Four protons and five neutrons in the 0f7/2 shell with a delta force: bounds on the lowest I = 15/2, T = 1/2 level

Four protons and five neutrons occupy one j = 7/2 orbit, a finite basis of 16 states, as in the simplest model of ⁴⁹Cr on a ⁴⁰Ca core. In MeV,
H = −2 n₀ − 1.05 n₁ − 0.48 n₂ − 0.49 n₃ − 0.23 n₄ − 0.47 n₅ − 0.12 n₆ − 0.82 n₇,
where n_J counts the pairs of angular momentum J = 0, …, 7 (isospin 1 for even J, 0 for odd). The pair energies are those of an attractive contact force, scaled and rounded. Bound E, the lowest of the 17 levels with total spin I = 15/2 and isospin T = 1/2.

Bounds are rounded outwards (lower ones down, upper ones up), and the certificate's collected terms down. Gaps and percentages come from the printed numbers.

⟨H⟩ depends only on the mean n_J ≥ 0, so minimizing it under any conditions that every state obeys bounds E from below. There are 9·8/2 = 36 pairs, so E ≥ 36·(−2) = −72. Written as a sum over pairs, T² fixes Y = n₀ + n₂ + n₄ + n₆ at T(T + 1)/2 + 3·9·7/8 = 24. Likewise I² fixes X = 2 n₁ + 6 n₂ + 12 n₃ + 20 n₄ + 30 n₅ + 42 n₆ + 56 n₇ at I(I + 1) + 9·7·j(j + 1) = 255/4 + 3969/4 = 1056. These sum rules give −40.66, at n₀ = 104/7, n₆ = 64/7 and n₇ = 12.

The square of the rank-k multipole operator (k = 2, …, 7) can't be negative. Recoupled into pairs, it is G_k = 9 + 2 Σ R_k(J) n_J ≥ 0, with R_k(J) = −8(−1)^J{7/2 7/2 J; 7/2 7/2 k} (a 6j symbol). The isovector one (k ≥ 1) is G′_k = 27 + 2 (Σ_(J even) − 3 Σ_(J odd)) R_k(J) n_J ≥ 0. The seven holes form pairs too. In a channel of w = 2J + 1 (singlet) or 3(2J + 1) (triplet) states, reordering the operators counts h_J = n_J + w(1 − 2·9/16) ≥ 0 of them, so n₀ ≥ 3/8, n₁ ≥ 3/8, n₂ ≥ 15/8, n₃ ≥ 7/8, n₄ ≥ 27/8, n₅ ≥ 11/8, n₆ ≥ 39/8 and n₇ ≥ 15/8. The SO(5) quasi-spin Casimir gives n₀ = [(9 − v)(13 − v)/4 + t(t + 1) − 3/4]/8 at seniority v and reduced isospin t. State counting allows (v, t) = (3, 3/2), (3, 1/2), (5, 3/2), (5, 1/2) and (7, 1/2), with n₀ = 9/4, 15/8, 11/8, 1 and 3/8, so n₀ ≤ 9/4.

Of these 22 inequalities the minimum violates 13. Each step imposes the violated one that raises the bound most. Only the closest runners-up are named, and bounds come from the unrounded minima.
1. Imposing n₀ ≤ 9/4 gives E ≥ −22.25, at n₀ = 9/4, n₂ = 353/24, n₆ = 169/24 and n₇ = 12. In its place, G₇ (which was −21) would give −29.64, G₅ (which was −23) would give −30.55 and G′₃ (which was −27) would give −31.04.
2. G′₁ = 27 − (126 n₀ − 354 n₁ + 102 n₂ − 234 n₃ + 46 n₄ − 18 n₅ − 42 n₆ + 294 n₇)/63 is −52.6 there. Imposing G′₁ ≥ 0 gives E ≥ −21.06, at n₀ = 9/4, n₁ ≈ 3.84, n₂ = 573/64, n₆ = 819/64 and n₇ ≈ 8.16. In its place, G₇ (which was −9.3) would give −21.28, n₅ ≥ 11/8 would give −21.41 and n₃ ≥ 7/8 would give −21.58.
3. G₃ = 9 − (462 n₀ + 286 n₁ + 22 n₂ − 186 n₃ − 202 n₄ + 6 n₅ + 238 n₆ − 98 n₇)/231 is −10.8 there. Imposing G₃ ≥ 0 gives E ≥ −20.17, at n₀ = 9/4, n₁ ≈ 3.84, n₂ ≈ 3.99, n₄ ≈ 8.12, n₆ ≈ 9.64 and n₇ ≈ 8.16. In its place, G′₇ (which was −3.8) would give −20.28.
4. G′₂ = 27 + (210 n₀ − 510 n₁ + 98 n₂ − 30 n₃ − 70 n₄ + 330 n₅ − 70 n₆ − 294 n₇)/105 is −18.1 there. Imposing G′₂ ≥ 0 gives E ≥ −19.08, at n₀ = 9/4, n₁ ≈ 2.62, n₂ ≈ 4.40, n₄ ≈ 7.46, n₅ ≈ 2.52, n₆ ≈ 9.90 and n₇ ≈ 6.86. In its place, n₅ ≥ 11/8 would give −19.57.
5. Imposing n₃ ≥ 7/8 gives E ≥ −19.04, at n₀ = 9/4, n₁ ≈ 2.23, n₂ ≈ 4.99, n₃ = 7/8, n₄ ≈ 6.49, n₅ ≈ 1.85, n₆ ≈ 10.27 and n₇ ≈ 7.04.
Now all 22 hold. For a certificate, subtract the conditions with rounded multipliers, collect terms, and give all 36 pairs the lowest coefficient:
H ≥ H − 1.247 (9/4 − n₀) − 0.07041 G′₁ − 0.1265 G₃ − 0.06006 G′₂ − 0.04611 h₃ − 0.5412 (Y − 24) − 0.01149 (X − 1056)
≥ 17.6956 − 1.0205 n₀ − 1.0203 n₁ − 1.0202 n₂ − 1.0203 n₃ − 1.0202 n₄ − 1.0203 n₅ − 1.0204 n₆ − 1.0204 n₇
≥ 17.6956 − 36·1.0205 ≥ −19.05. The unrounded certificate, which isn't printed, proves the stronger −19.04.
Leaving out one group at a time, the linear program falls to −19.92 without seniority, to −19.70 without the G′_k, to −19.59 without the odd-rank G_k and to −19.08 without the hole pairs, and can spare the even-rank G_k.

Trial states in this sector bound E from above. One of greatest G₂, with n_J ≈ 1.31, 1.26, 5.66, 2.05, 6.39, 2.56, 10.64, 6.13, gives E ≤ −16.63. The best I = 15/2, T = 1/2 vector in 103 determinants (30 ms), with n_J ≈ 2.09, 1.17, 3.83, 1.98, 7.11, 3.53, 10.98, 5.32, gives E ≤ −17.19. The best vector's excess of 1.86 MeV over −19.05 comes from the certificate's terms (multiplier times value in the unrounded state), led by 0.06006·12.6 for G′₂ (41%), 0.07041·8.87 for G′₁ (34%), 0.1265·1.67 for G₃ (11%), 1.247·0.159 for (9/4 − n₀) (11%) and 0.04611·1.10 for h₃ (3%).

For O of the form a†a†a† (T1) or a†a†a (T2), the three-body terms of O†O + OO† ≥ 0 cancel, which leaves 37 matrix conditions on the n_J, of size ≤ 8. Step 5 violates 17, above all T2 at rank 3/2 and isospin 1/2. That one implies −31 n₀ − 108 n₁ + 73 n₂ + 42 n₃ + 146 n₅ − 29 n₆ − 33 n₇ ≥ 0, where step 5 has −170, and this cut alone gives −18.71. With all 37, a minimum (uncertified) has n_J ≈ 2.25, 1.52, 4.50, 1.57, 6.71, 2.64, 10.53, 6.27.
conditions | E ≥ | gap | time
sum rules | −40.66 | 1025% | <1 ms
linear program | −19.04 | 81% | 3 ms
+ T1 | −18.61 | 62% | 30 ms
+ T2 | −18.22 | 45% | 80 ms
Gaps to the upper bound are shares of the 2.29 MeV of binding below −14.90, the mean energy of all T = 1/2 states. So −18.22 ≤ E ≤ −17.19 MeV, with the lower bound from the T2 row, whose own certificate isn't printed.

Nearby spins have these numbers of levels, two lower bounds and upper bound.
I | levels | linear program | + T1, T2 | E ≤
7/2 | 20 | −20.53 | −19.58 | −18.91
9/2 | 20 | −19.49 | −18.65 | −17.61
11/2 | 21 | −19.36 | −18.54 | −17.76
13/2 | 20 | −18.74 | −17.89 | −16.87
15/2 | 17 | −19.04 | −18.22 | −17.19
17/2 | 14 | −18.38 | −17.56 | −16.70
19/2 | 12 | −18.16 | −17.35 | −16.79
21/2 | 8 | −17.29 | −16.46 | −15.62
The lowest T = 1/2 level lies at or below −18.91. Run on all 16 possible spins, listed or not, the linear program leaves I = 1/2, 3/2, 5/2, 7/2, 9/2, 11/2 or 15/2 for it, the least bound among the rest being −18.74 at I = 13/2. Adding T1 and T2 proves that I = 7/2, the least bound among the rest being −18.87 at I = 3/2.